The order of the low levels of two electrons on charges 5/2 and 1/2 at R = 1.5 bohr

Two electrons move in the continuum around fixed point charges: X(1) and X(2) are a distance R apart, where R = 1.5. In atomic units Ĥ = h₁ + h₂ + 1/r₁₂, with h = −∇²/2 − (5/2)/r_X(1) − (1/2)/r_X(2). Energies omit the Coulomb energy among the centres, (5/4)/1.5 ≈ 0.833. The point group is C∞v, of whose rotations about the z axis only multiples of 45° are used to sort the states. Levels are numbered 1¹Σ⁺, 2¹Σ⁺, … in each sector. How much of their order can be proved?

Bounds are rounded outwards (lower ones down, upper ones up). Gaps come from the printed numbers.

The states of h below −0.23 are counted by the eigenvalues above 1 of its Birman–Schwinger kernel. Expanding that in 1300 Sturmians, with a bound on the rest, shows that eigenvalue number 31 is at most 0.901, so there are only 30: 10×σ + 6×π + 3×δ + φ. Gaussian orbitals |i⟩ approximate those, and 3×π + 5×σ + δ more allow for correlation. Bounds on their residuals prove h ≥ Σ eᵢ|i⟩⟨i| − 0.23(1 − P), where P projects on all 43. These are the main ones used below, with their radius about the centre of charge, their mean inverse distance from each kind of centre (which shows where they sit) and their e:

orbital | √⟨r²⟩ | ⟨1/r_X(1)⟩ | ⟨1/r_X(2)⟩ | e
1σ | 0.728 | 2.50 | 0.68 | −3.462
2σ | 1.83 | 0.73 | 0.99 | −1.212
1π | 2.01 | 0.67 | 0.51 | −1.023
3σ | 2.46 | 0.66 | 0.37 | −0.960
5σ | 4.4 | 0.32 | 0.38 | −0.519

Without repulsion a configuration has its bare energy, the sum of its e. A state with an electron outside P is only known to lie above −3.462 − 0.23 = −3.692, a ceiling on every bound from these orbitals. Bazley's projection restores part of the repulsion: by Cauchy–Schwarz, 1/r₁₂ is at least the operator that is (Q r₁₂ Q)⁻¹ on a set Q of configurations and 0 elsewhere, so that replacement lowers every level. Here Q holds all 1849 products, and the true Ĥ in the same space gives upper bounds (20 s). Each gap is relative to the level's distance below the one-electron ion at −3.461.

level | leading configuration (uncertified) | its bare energy | lower | upper | gap
1¹Σ⁺ | (1σ)² 95% | −3.462 − 3.462 = −6.924 | −5.585 | −5.508 | 3.8%
1³Σ⁺ | 1σ 2σ 90% | −3.462 − 1.212 = −4.674 | −4.131 | −4.123 | 1.2%
2¹Σ⁺ | 1σ 2σ 83% | −3.462 − 1.212 = −4.674 | −4.062 | −4.041 | 3.6%
1³Π | 1σ 1π 87% | −3.462 − 1.023 = −4.485 | −3.958 | −3.951 | 1.4%
2³Σ⁺ | 1σ 3σ 86% | −3.462 − 0.960 = −4.422 | −3.955 | −3.949 | 1.2%
1¹Π | 1σ 1π 79% | −3.462 − 1.023 = −4.485 | −3.926 | −3.917 | 2.0%
3¹Σ⁺ | 1σ 3σ 77% | −3.462 − 0.960 = −4.422 | −3.915 | −3.903 | 2.7%
3³Σ⁺ | 1σ 5σ 66% | −3.462 − 0.519 = −3.981 | −3.727 | −3.719 | 3.1%
4¹Σ⁺ | 1σ 5σ 57% | −3.462 − 0.519 = −3.981 | −3.711 | −3.701 | 4.2%

The same calculation puts every other level at −3.694 or above, so exactly 4·1 + 1·2 + 3·3 + 1·6 = 21 states lie lower, counting each level's spin and spatial degeneracy. The proved order is 1¹Σ⁺ < 1³Σ⁺ < 2¹Σ⁺ < {1³Π, 2³Σ⁺} < 1¹Π < 3¹Σ⁺ < 3³Σ⁺ < 4¹Σ⁺, with overlapping enclosures in braces. Repulsion puts 2³Σ⁺ below 1¹Π, although 1σ 3σ starts 0.063 above 1σ 1π.

Separate Temple–Lehmann bounds with correlated Gaussians narrow 1¹Σ⁺ to [−5.5142575, −5.5142481], 1³Σ⁺ to [−4.125148, −4.125027], 2¹Σ⁺ to [−4.04642, −4.04629], 1³Π to [−3.952735, −3.952631] and 3¹Σ⁺ to [−3.90531, −3.90515].

Where one configuration makes up at least half of both a triplet and a singlet of the same symmetry, the best of these enclosures test Hund's rule. The means are those of the pure configuration in each spin:

configuration | levels | ⟨r₁₂⟩ | ⟨1/r₁₂⟩ | singlet − triplet | lower level
1σ 2σ | 1³Σ⁺, 2¹Σ⁺ | 1.97, 1.85 | 0.600, 0.733 | [0.078607, 0.078858] | triplet
1σ 1π | 1³Π, 1¹Π | 2.01, 1.89 | 0.599, 0.698 | [0.026631, 0.035735] | triplet
1σ 3σ | 2³Σ⁺, 3¹Σ⁺ | 2.31, 2.25 | 0.516, 0.626 | [0.04369, 0.04985] | triplet
1σ 5σ | 3³Σ⁺, 4¹Σ⁺ | 4.22, 4.21 | 0.295, 0.321 | [0.008, 0.026] | triplet